First stop band for sound in a laminate of five layers

Longitudinal waves cross an infinite laminate of period 1, obeying −(p u′)′ = λ w u with λ = (2πν)². Its layers have thicknesses d = 0.2, 0.05, 0.15, 0.55 and 0.05, moduli p = 2, 50, 4, 4 and 2, and densities w = 3, 8, 12, 5 and 2. Bound the frequencies ν₁ and ν₂ at the edges of the first gap.

Bounds are rounded outwards (lower ones down, upper ones up). Percentages come from the printed numbers, and those after “at least” are rounded down.

The edges are the two lowest antiperiodic eigenvalues λⱼ = 1/xⱼ, and by Hadamard's theorem the period's transfer matrix has (2 + tr T)/4 = Π(1 − λxⱼ). A layer with r = d/p, m = wd and φ² = λrm multiplies (u, pu′) by [[cos φ, r sin φ/φ], [−λm sin φ/φ, cos φ]]. The running product T is a power series with exact rational coefficients, shown here cut short and rounded:

through layer | r | m | T₁₁ | T₁₂ | T₂₁ | T₂₂
1 | 0.1 | 0.6 | 1 − 0.03λ + 0.00015λ² | 0.1 − 0.001λ | −0.6λ + 0.006λ² | 1 − 0.03λ + 0.00015λ²
2 | 0.001 | 0.4 | 1 − 0.0308λ + 0.00016205λ² | 0.101 − 0.0010501λ | −λ + 0.018147λ² | 1 − 0.0702λ + 0.00055867λ²
3 | 0.0375 | 1.8 | 1 − 0.10205λ + 0.0024938λ² | 0.1385 − 0.0075132λ | −2.8λ + 0.12759λ² | 1 − 0.28575λ + 0.0070531λ²
4 | 0.1375 | 2.75 | 1 − 0.67611λ + 0.069551λ² | 0.276 − 0.081654λ | −5.55λ + 1.1109λ² | 1 − 0.85569λ + 0.11170λ²
5 | 0.025 | 0.1 | 1 − 0.81611λ + 0.098227λ² | 0.301 − 0.10340λ | −5.65λ + 1.1855λ² | 1 − 0.88454λ + 0.12095λ²

The full, unrounded product has
(2 + tr T)/4 ≈ 1 − 0.4251625 λ + 0.05479335 λ² − 0.002709460 λ³ + 7.090825×10⁻⁵ λ⁴ − 1.148898×10⁻⁶ λ⁵ + …

The xⱼ are the Green's operator's eigenvalues, all positive, and Newton's identities give its traces sₙ = Σ xⱼⁿ:
s₁ = Σr Σm/4 = 0.301×5.65/4 = 0.4251625
s₂ ≈ 0.4251625 s₁ − 0.05479335 × 2 ≈ 0.07117645
s₃ ≈ 0.4251625 s₂ − 0.05479335 s₁ + 0.002709460 × 3 ≈ 0.01509386
s₄ ≈ 0.4251625 s₃ − 0.05479335 s₂ + 0.002709460 s₁ − 7.090825×10⁻⁵ × 4 ≈ 0.003385675
s₅ ≈ 0.4251625 s₄ − 0.05479335 s₃ + 0.002709460 s₂ − 7.090825×10⁻⁵ s₁ + 1.148898×10⁻⁶ × 5 ≈ 0.0007808656

Since x₁ ≤ s₁, ν₁ ≥ 0.244 (Lyapunov, Krein). The ratio sₙ/sₙ₋₁ bounds x₁ from below, being a weighted mean of the xⱼ. Likewise the roots of (s₃ − xs₂)(s₅ − xs₄) = (s₄ − xs₃)² are Ritz values, and bound x₁ and x₂ from below. From these s₂ to s₅, x² − 0.340258x + 0.0245886 ≈ 0, so x₁ ≥ 0.23612 and x₂ ≥ 0.104. Each leaves less of s₅ for the other: x₁⁵ + x₂⁵ ≤ s₅, with x₂ ≤ x₁, gives x₁ ≤ 0.23832 and x₂ ≤ 0.137. The exact traces confirm all four. Without rounding, in terms of ν = 1/(2π√x), and ending at other traces, against a true gap of about 0.13558 (uncertified, from the roots of 2 + tr T):

last trace | ν₁ | ν₂ | share of the gap proved
1 | ≥ 0.244 | ≥ 0.345 | none
2 | [0.308, 0.389] | ≥ 0.366 | none
3 | [0.320, 0.346] | ≥ 0.378 | 23.6%
4 | [0.3240, 0.3338] | [0.393, 0.770] | 43.7%
5 | [0.3260, 0.3276] | [0.431, 0.494] | 76.3%
6 | [0.32646, 0.32659] | [0.455, 0.467] | 94.7%
7 | [0.3265018, 0.3265102] | [0.4611, 0.4627] | 99.3%
8 | [0.3265045, 0.3265052] | [0.46194, 0.46217] | 99.9%
9 | [0.3265047, 0.3265048] | [0.462064, 0.462097] | 99.98%

Nine traces take 21 ms and forbid 0.3265048 < ν < 0.462064, a band 34% as wide as its central frequency. By their upper bounds, the two edges supply at least 55% and 27% of s₁, and 88% and 11% of s₃. The travel time is Σ√(rm) ≈ 0.245 + 0.0200 + 0.260 + 0.615 + 0.0500, so Bragg's condition gives ν ≈ 0.420, inside the gap.